7 repelling beads joined by 9 springs

Classical beads a to g move in three dimensions. Each of the springs ab, af, bc, cd, ce, cf, de, ef, fg has the energy r²/2, and each of the 21 pairs of beads adds 1/r², r being their distance. Springs can cross. Enclose the lowest energy E₀.

Bounds are rounded outwards (lower ones down, upper ones up), the best c down, and energies in other dimensions up. Gaps come from the printed bounds.

For any w > 0, 1/r² ≥ m(w) − wr²/2 with m = √(2w), and equality at w = 2/r⁴. Giving each pair a weight w leaves Σ m(w) plus a quadratic form in the positions, with the matrix Ω = L − L(w), where L is the springs' graph Laplacian and L(w) that of the weights. So Ω ⪰ 0 proves E₀ ≥ Σ m(w).

Equal weights. The degrees are 2, 2, 4, 2, 3, 4, 1, and det(λ − L) = λ(λ⁶ − 18λ⁵ + 126λ⁴ − 434λ³ + 765λ² − 644λ + 203). Its lowest nonzero root, 0.8472, must cover the eigenvalue 7w of L(w), so w = 0.121 (rounded down) and E₀ ≥ 10.33.

Paths. There are 9, 9, 3 pairs at graph distances D = 1, 2, 3. Try w = c/D⁴. By Cauchy–Schwarz a pair's r² is at most D times the sum of r² along a shortest path, so it loads each spring there by c/D³, shared equally among such paths. The eight heaviest loads, divided by c, are
fg: 1 + 3/8 + 2/27 = 1.4491
af: 1 + 3/8 + (7/6)/27 = 1.4182
bc: 1 + 3/8 + (5/6)/27 = 1.4059
cf: 1 + (5/2)/8 + (4/3)/27 = 1.3619
ef: 1 + (5/2)/8 + (5/6)/27 = 1.3434
cd: 1 + (3/2)/8 + (7/6)/27 = 1.2307
ab: 1 + 1/8 + (5/6)/27 = 1.1559
ce: 1 + 1/8 = 1.125
Loads up to 1 keep Ω ⪰ 0, so c ≈ 0.6901. The unrounded c gives m ≈ 1.1748, 0.2937, 0.1305 and E₀ ≥ 13.60. Testing Ω directly allows c = 0.7692, for 14.36.

Free weights. E is convex in the Gram matrix of the beads, so its minimum in 6 dimensions is easy to find, and its unrounded distances give the best w, here rounded down.
pairs | D | r | w | m
ab | 1 | 1.253 | 0.81 | 1.27279
af | 1 | 1.363 | 0.579 | 1.07610
bc | 1 | 1.332 | 0.635 | 1.12694
cd | 1 | 1.276 | 0.754 | 1.22801
ce | 1 | 1.182 | 1.02 | 1.42829
cf | 1 | 1.346 | 0.61 | 1.10454
de | 1 | 1.217 | 0.912 | 1.35056
ef | 1 | 1.314 | 0.67 | 1.15758
fg | 1 | 1.342 | 0.617 | 1.11086
ac | 2 | 1.809 | 0.186 | 0.60992
ae | 2 | 2.487 | 0.0522 | 0.32311
ag | 2 | 2.201 | 0.0852 | 0.41280
bd | 2 | 2.495 | 0.0516 | 0.32125
be | 2 | 2.453 | 0.0552 | 0.33226
bf | 2 | 1.932 | 0.143 | 0.53479
cg | 2 | 2.671 | 0.0393 | 0.28036
df | 2 | 2.287 | 0.0731 | 0.38236
eg | 2 | 2.234 | 0.0802 | 0.40050
ad | 3 | 3.073 | 0.0224 | 0.21166
bg | 3 | 3.160 | 0.02 | 0.20000
dg | 3 | 3.413 | 0.0147 | 0.17146
Ω has the diagonal 0.265, 0.285, 0.756, 0.172, 0.21, 1.308, 0.144, and exact elimination finds only the positive pivots 0.265, 0.149, 0.265, 0.05, 0.007, 0.005. So E₀ ≥ 15.0361. Weights of 14 digits (<0.01 s) give 15.046000, and with the best of 150 descents in 3D,
15.046000 ≤ E₀ ≤ 15.046001.

Relative to the upper bound, the gap is 31% with equal weights, 9.6% with paths, 4.6% with the best c and under 0.0001% with free weights. The relaxed optimum spans 2 dimensions (numerically), with Σx² = 7.73, 5.66 along its principal axes. In a ground state the form ½ Σ Ω_ij x_i·x_j of the 14-digit weights can't exceed their gap, 1×10⁻⁶. Past its lowest 3, the eigenvalues of that Ω exceed 0.10, so the squared distances from a plane sum to at most 2×10⁻⁵. In 1D the best found is 21.167.